The vertical singlet–triplet gap of BeSi, by partitioning

BeSi has a bond of 2.11 Å, with z pointing from Be to Si. Ĥ is the Coulomb Hamiltonian of 6 electrons (12 more are frozen) in 8 orbitals: 5σ² 6σ² 2π² of Hartree–Fock (ROHF) in cc-pVTZ, and the 4 virtual combinations closest to the ANO-RCC-MB space. Its rounded integrals define a finite-basis problem, not the continuum one. Energies are in mEh, with totals counted from E(ROHF) = −303.443 Eh. The spin-averaged Fock levels are 5σ −575 (69% on Si), 6σ −314 (60% on Si), 2π −114 (75% on Si), 7σ −0.1 (75% on Be), 3π 132 (75% on Be) and 8σ 384 (54% on Be). Percentages are uncertified weights of orbitals on atoms and, below, of vectors in excitations i → a of the ROHF determinant (only the largest are listed). The active orbitals are then relaxed to minimize the mean energy of the two states below (CASSCF), and keep their names.

Bound G = E(triplet) − E(singlet) between the lowest states of each spin in these orbitals (labels in C₂v), from growing sets of perturbatively selected configurations. Bounds are rounded outwards. Widths are taken from the printed bounds; other table entries, intermediate steps and diagnostics use unrounded values.

As an exception, the bounds on G come from the printed bounds on the two energies. The Ritz bound U is rounded up.

Each set starts from the heaviest configuration in its spin's lowest state, as found by an untimed diagonalization. The kept configurations give a Ritz bound U, with residual r. Replacing Ĥ's block among the others by anything smaller gives a lower bound, as a small Schur complement. Two choices are a flat floor q, and a scaled diagonal U + κ(D − U), with D each configuration's mean energy. The best q and κ are found from that whole block, and proved by Cholesky factorizations. For small r, the scaled bound is usually about U − e₂/κ, where e₂ = Σr²/(D − U) is the second-order correction.

The singlet (328 ¹A₁ states) starts from another filling of 2π². Left outside is a state that is 84% other fillings of 2π², too low for a useful κ. With a residual norm of 230.46 and q = −39, the flat bound is 4.23 − √(43.23² + 230.46²) ≈ −230.3.
kept | ms | U | ‖r‖ | q | flat bound | e₂ | κ | scaled bound | state that limits κ
1 | 26 | 47.5 | 230 | −39 | −230.3 | – | – | – | 84% other fillings of 2π²
5 | 44 | 12.1 | 198 | 103 | −157.4 | 62.3 | 0.28 | −127.5 | 37% 6σ → 7σ
12 | 50 | −6.9 | 174 | 127 | −143.1 | 41.2 | 0.40 | −97.6 | 29% 2π → 3π
33 | 42 | −32.2 | 109 | 134 | −113.2 | 12.3 | 0.47 | −62.6 | 52% 2π² → 7σ²
74 | 63 | −42.4 | 62.7 | 168 | −86.2 | 3.13 | 0.59 | −48.3 | 23% 5σ 6σ → 2π²
152 | 91 | −45.19 | 27.0 | 169 | −79.49 | 0.490 | 0.67 | −45.96 | 64% 2π² → 7σ²
With 74 kept, the scaled bound is 2.6 under the uncertified −45.697, and the flat one 41. Plain U − e₂ is no bound: with 33 kept it gives −44.5, above that −45.697.

The triplet (384 ³A₂ states) starts from ROHF's occupations. Left outside is a state that is 83% 6σ → 7σ, too low for a useful κ. With a residual norm of 218.55 and q = 1, the flat bound is 1.84 − √(0.84² + 218.55²) ≈ −216.8.
kept | ms | U | ‖r‖ | q | flat bound | e₂ | κ | scaled bound | state that limits κ
1 | 36 | 2.7 | 219 | 1 | −216.8 | – | – | – | 83% 6σ → 7σ
5 | 66 | −21.6 | 196 | 7 | −207.9 | 64.7 | 0.15 | −177.6 | 83% 6σ → 7σ
20 | 52 | −38.4 | 168 | 94 | −158.1 | 42.2 | 0.41 | −120.1 | 70% 2π → 3π
38 | 59 | −60.0 | 124 | 95 | −139.1 | 17.7 | 0.45 | −99.7 | 70% 2π → 3π
85 | 66 | −73.2 | 66.5 | 117 | −102.2 | 3.81 | 0.57 | −80.7 | 78% 2π → 3π
174 | 140 | −76.1 | 35.5 | 126 | −84.6 | 1.03 | 0.61 | −78.1 | 72% 2π → 3π
With 85 kept, the scaled bound is 3.5 under the uncertified −77.229, and the flat one 25. Plain U − e₂ is no bound: with 85 kept it gives −77.01, above that −77.229. Ignoring the signs outside the kept 85, as Gershgorin's discs do, would cut κ from 0.57 to −0.07.

Factorizations show that no other symmetry of either spin in this space falls below its bound. Row by row, with the better lower bound, G lies in [−264.3, 233.0], [−189.7, 105.9], [−113.2, 59.2], [−67.5, 2.6], [−38.3, −24.9] and [−32.91, −30.14]. The last is [−0.896, −0.820] eV, with a width of 8.8% of the uncertified |G| = 31.53 mEh. In this space the triplet is lower, as row 5 is the first to show.

Varying Be–Si, with new orbitals and about 45% kept:
Be–Si | singlet | energy | triplet | energy | G
2.11 Å | ¹A₁, 85% other fillings of 2π² | [−45.96, −45.19] | ³A₂, 82% ROHF's occupations | [−78.1, −76.1] | [−32.91, −30.14]
2.50 Å | ¹A₁, 81% other fillings of 2π² | [−34.32, −33.35] | ³A₂, 82% ROHF's occupations | [−66.6, −65.4] | [−33.25, −31.08]
3.40 Å | ¹A₁, 88% other fillings of 2π² | [−4.706, −4.617] | ³A₂, 88% ROHF's occupations | [−40.962, −40.883] | [−36.345, −36.177]